Rabi model: lowest level of a sector

A doublet (σz = ±1, σ₊ = σ₋† = |↑⟩⟨↓|) couples to an untruncated oscillator a. In units of a's quantum,
H = a†a + 1.5σz + 1.5(a + a†)(σ₊ + σ₋).
Enclose the lowest energy E among the states that H connects to |0,↓⟩ (no quanta).

Bounds, which may include a small safety margin, are rounded outwards (lower ones down, upper ones up). Gaps, misses and percentage errors come from the printed numbers.

aσ₊ annihilates |0,↓⟩, and a†σ₊ and a†σ₋ alternately generate |0,↓⟩, |1,↑⟩, |2,↓⟩, |3,↑⟩, |4,↓⟩, …. In this chain d(n) = ⟨n|H|n⟩ and β(n) = ⟨n−1|H|n⟩², counting sites from 0.
|2j,↓⟩: d(2j) = 2j − 1.5, β(2j) = 2.25(2j).
|2j+1,↑⟩: d(2j+1) = (2j+1) + 1.5 = 2j + 2.5, β(2j+1) = 2.25(2j+1).
Thus d = −1.5, 2.5, 0.5, 4.5, 2.5, 6.5, 4.5, 8.5, … and β = 0, 2.25, 4.5, 6.75, 9, 11.25, 13.5, 15.75, ….

For any weight q > 0, a link can lower the energy by at most qψ(n)² + (β/q)ψ(n−1)², by a completed square. So H ≥ diag R, with R(n) = d(n) − q(n) − β(n+1)/q(n+1) and q(0) = 0. The weights q(2j) = 2j and q(2j+1) = 2j+1 give
R(2j) = 2j − 1.5 − 2j − 2.25 = −3.75,
R(2j+1) = 2j + 2.5 − (2j+1) − 2.25 = −0.75.
So R = −3.75, −0.75, −3.75, −0.75, −3.75, … and E ≥ R(0) = −3.75.

Now keep sites 0 to 10 exact. For the tail, q(2j) = 0.75(2j) and q(2j+1) = 0.9(2j+1) give
R(2j) = 2j − 1.5 − 0.75(2j) − 2.5 = 0.5j − 4,
R(2j+1) = 2j + 2.5 − 0.9(2j+1) − 3 = 0.2j − 1.4.
Beyond site 10, R(n) ≥ R(12) = −1 ≥ x = −2.568, so there the pivots of H − x, eliminated inwards by p(n) = d(n) − x − β(n+1)/p(n+1), are at least q(n). From q(11) = 9.9, rounding down:
p(10): 11.068 − 24.75/9.9 → 8.568
p(9): 13.068 − 22.5/8.568 → 10.441
p(8): 9.068 − 20.25/10.441 → 7.128
p(7): 11.068 − 18/7.128 → 8.542
p(6): 7.068 − 15.75/8.542 → 5.224
p(5): 9.068 − 13.5/5.224 → 6.483
p(4): 5.068 − 11.25/6.483 → 3.332
p(3): 7.068 − 9/3.332 → 4.366
p(2): 3.068 − 6.75/4.366 → 1.521
p(1): 5.068 − 4.5/1.521 → 2.109
p(0): 1.068 − 2.25/2.109 → 0.001
All are positive, so E ≥ −2.568. The state ψ = (100, −71, 99, −59, 53, −27, 19, −9, 5, −2, 1) has Σψ² = 32333 and Σdψ² = −15000 + 12602.5 + 4900.5 + 15664.5 + 7022.5 + 4738.5 + 1624.5 + 688.5 + 162.5 + 42 + 8.5 = 32454.5, and the links subtract 2(7100√2.25 + 7029√4.5 + 5841√6.75 + 3127√9 + 1431√11.25 + 513√13.5 + 171√15.75 + 45√18 + 10√20.25 + 2√22.5) ≥ 115451, so ⟨H⟩ ≤ (32454.5 − 115451)/32333 ≤ −2.566.

The coupling lowers the level by S = d(0) − E ≈ 1.07. Each row is a separate certificate, whose pivots keep more digits than the worked ones.
last site kept | lower (pivots) | upper (chain cut there) | gap/S | time
1 | −3.50 (tail) | −1.99 | 1.4 | 3 ms
3 | −3.00 (tail) | −2.38 | 0.58 | 3 ms
5 | −2.579 | −2.530 | 0.046 | 3 ms
8 | −2.5677 | −2.5658 | 0.0018 | 3 ms
11 | −2.567088 | −2.567070 | 1.7e-5 | 3 ms
14 | −2.567083916 | −2.567083834 | 7.7e-8 | 4 ms
(tail): set by the least R further out.

The bound −3.75 misses by 111% of S, of which 73% is ⟨R⟩ − R(0) and 27% the dropped squares. Uncertified, ⟨a†a⟩ ≈ 1.64 and ⟨σz⟩ ≈ −0.422.

Second-order perturbation theory about site 0 gives −1.5 − 2.25/4 ≈ −2.063, which is too high by 47% of S. Fourth order adds (2.25/4²)(2.25/4 − 4.5/2) ≈ −0.237, and the sum, −2.300, is too high by 25% of S. Without the odd links (rotating-wave approximation) the lowest level is the unpaired |0,↓⟩, at −1.5, which is too high by 100% of S.

With the couplings scaled by λ, new round weights, and the miss and S taken from each row's upper bound:
λ | bound from the least R | E | its miss/S
0.25 | −1.6875 | [−1.5362, −1.5361] | 419%
0.5 | −2.063 | [−1.659, −1.658] | 256%
1.5 | −7.13 | [−5.18, −5.17] | 53%
2 | −10.50 | [−9.07, −9.06] | 19%
3 | −21.75 | [−20.28, −20.27] | 7.9%